Heat-bath dynamics of the paths of a 4-state Markov chain

A doubly infinite sequence of the letters a, b, c, d is a stationary Markov chain, whose transition matrix is [[1,0,1,2], [3,0,0,1], [2,1,1,0], [1,3,0,0]]/4. At rate 1 each site is redrawn given all the others. Bound the generator's gap Δ in equilibrium.

All bounds are rounded outwards (lower ones down, upper ones up). The percentage width comes from the printed bounds, as does the percentage after “at least”, which is rounded down.

Minus the generator is H = Σhᵢ, with projectors hᵢ = 1 − (conditional average over site i). In each context, with a dot for that site, the odds of a:b:c:d are
1:0:2:2 in a·a
0:0:1:6 in a·b
1:0:1:0 in a·c
3:0:0:1 in b·a
2:3:2:0 in c·a
2:0:1:0 in c·c
4:1:0:0 in c·d
1:9:0:0 in d·a
2:3:0:0 in d·d
Elsewhere its value is forced.
The moves connect all fillings of 3 or more sites, so only constants are invariant.

On 2 free sites (in parentheses) between fixed ones, the slowest blocks of H are
a(aa,ac,ad,ca,cb,cc,da,db)a: [[112,−28,−28,−28,0,0,−28,0], [−14,77,−28,0,0,−35,0,0], [−14,−28,42,0,0,0,0,0], [−14,0,0,92,−30,−20,−28,0], [0,0,0,−20,100,−20,0,−60], [0,−35,0,−20,−30,85,0,0], [−14,0,0,−28,0,0,105,−63], [0,0,0,0,−10,0,−7,17]]/70, characteristic polynomial x(x − 1)(x − 2)²(6125x⁴ − 24500x³ + 32035x² − 15070x + 1856), eigenvalues 0, 0.188, 0.668, 1, 1.33, …
a(ac,ad,cc)b: [[19,−12,−7], [−2,2,0], [−7,0,7]]/14, characteristic polynomial x(7x² − 14x + 4), eigenvalues 0, (7 − √21)/7, (7 + √21)/7
b(aa,ac,ad,da,db)a: [[21,−8,−8,−5,0], [−4,12,−8,0,0], [−4,−8,12,0,0], [−15,0,0,33,−18], [0,0,0,−2,2]]/20, characteristic polynomial x(x − 1)²(8x² − 16x + 1), eigenvalues 0, (4 − √14)/4, 1 (×2), (4 + √14)/4
b(aa,da,db)d (and 1 more with this spectrum): [[5,−5,0], [−15,27,−12], [0,−8,8]]/20, characteristic polynomial x(20x² − 40x + 11), eigenvalues 0, (10 − 3√5)/10, (10 + 3√5)/10

The transfer matrix on a, b, c, d is [[1,0,1,2], [3,0,0,1], [2,1,1,0], [1,3,0,0]]/4. From (4x − 1)(x − 1)(16x² + 12x + 5) = 0 its top eigenvalue is 1, with left vector (39, 22, 13, 25) and right (1, 1, 1, 1). So P(aa) = 13/132, P(ac) = 13/132, P(ad) = 13/66, P(ba) = 1/6, P(bd) = 1/18, P(ca) = 13/198, P(cb) = 13/396, P(cc) = 13/396, P(da) = 25/396, P(db) = 25/132.

Upper bounds. A test function Σₓe^(ikx)uₓ gives Δ ≤ f/S, its Dirichlet form over its variance, per site. Below, [w] is 1 where the string w occurs and 0 elsewhere. For u = [b] − [d] at k = π, f sums probability × rate × |change|² over one direction of each move that contributes: a(d→a)a 13/264 × 1/5 × 1; a(d→c)a 13/264 × 2/5 × 1; a(d→c)b 13/88 × 1/7 × 1; b(d→a)a 1/72 × 3/4 × 1; c(b→a)a 13/528 × 2/7 × 1; c(b→a)d 13/1584 × 4/5 × 1; c(c→b)a 13/792 × 3/7 × 1; d(b→a)a 25/176 × 1/10 × 1; d(b→a)d 25/528 × 2/5 × 1. S is the Fourier sum of the covariances at all distances, and both come from unrounded values. The best few distinct bounds from each length of string, with k the best multiple of π/2 or π/3 for each u:
u | mean | covariance at distance 0, 1, … | k | S | f | Δ ≤
[b] | 2/9 | 14/81, −4/81, −5/648 | 2π/3 | 190/651 | 0.0538 | 0.185
[d] | 25/99 | 1850/9801, −625/9801, 0.0151 | π | 250/891 | 0.0611 | 0.218
[a] − [d] | 14/99 | 6140/9801, −1780/9801, −491/19602 | 2π/3 | 1.054 | 217/1080 | 0.191
[b] − [d] | −1/33 | 172/363, −119/484, 211/5808 | π | 244/297 | 0.115 | 0.140
[ba] | 1/6 | 5/36, −1/36, −1/36 | 2π/3 | 233/868 | 13/336 | 0.145
[db] | 25/132 | 0.154, −625/17424, −25/69696 | 2π/3 | 0.2346 | 401/7392 | 0.232
Optimizing u on 2, 3, 4, 5 sites (6, 16, 42, 110 parameters, 0.09 s) gives Δ ≤ 0.0623, 0.0521, 0.0506, 0.0503 at k = 3π/4, 3π/4, 35π/48, 35π/48.

Lower bounds. Let εₘ be the least nonzero level of m consecutive terms with the worst fixed boundary. Terms more than 1 apart commute, so their products are ≥ 0, and ‖h‖ ≤ 1. Squaring the block and adding its translates, as Knabe did, then gives Δ ≥ (mεₘ − 1)/(m − 1), which no length below makes positive. More flexibly, a semidefinite program makes Σᵢⱼhᵢhⱼ/(m − |i − j|) − γΣhᵢ/m + Y⊗1 − 1⊗Y ≥ 0 on the block, where Y acts on the excited states of m − 1 terms, within each class of strings that they connect. Over all translates Y cancels and only distant products are missing, so H² ≥ γH and Δ ≥ γ.
m | largest matrix | εₘ ≥ | that boundary | unknowns in Y | γ | seconds
2 | 8 | 0.0645 | b…a | 13 | fails (≈ −0.36) | 0.04
3 | 21 | 0.0520 | b…d | 135 | fails (≈ −0.014) | 0.09
4 | 55 | 0.0543 | b…b | 1064 | 0.0335 | 1
5 | 144 | 0.0574 | b…a | 7659 | 0.0453 | 78
6 | 377 | 0.0554 | b…d | – | not run | 0.5

What mattered at m = 4. Each version of that inequality is limited by a worst block state (uncertified), whose products at distance 0, 1, … add up to about the best γ, in units of its energy. With Y = 0 it has 46, 51, 3, <1% of its energy on successive terms, whereas Y forces equal shares.
version | % of its energy in the leading contexts | products by distance | γ
Y = 0 | b·a: 46, d·a: 38, a·a: 13, d·d: 1, the rest: 2 | 1.000, −1.276, 0.027, 0.002 | none
no products beyond distance 1 | d·a: 24, b·a: 22, a·a: 17, a·c: 12, the rest: 25 | 1.000, −1.134 | none
full | a·a: 24, c·a: 20, d·a: 13, a·c: 13, the rest: 30 | 1.0000, −1.0373, 0.0665, 0.0043 | 0.0335

So 0.0453 ≤ Δ ≤ 0.0503, a width of 9.9% of the upper bound. The level ε₆ exceeds Δ by at least 10%.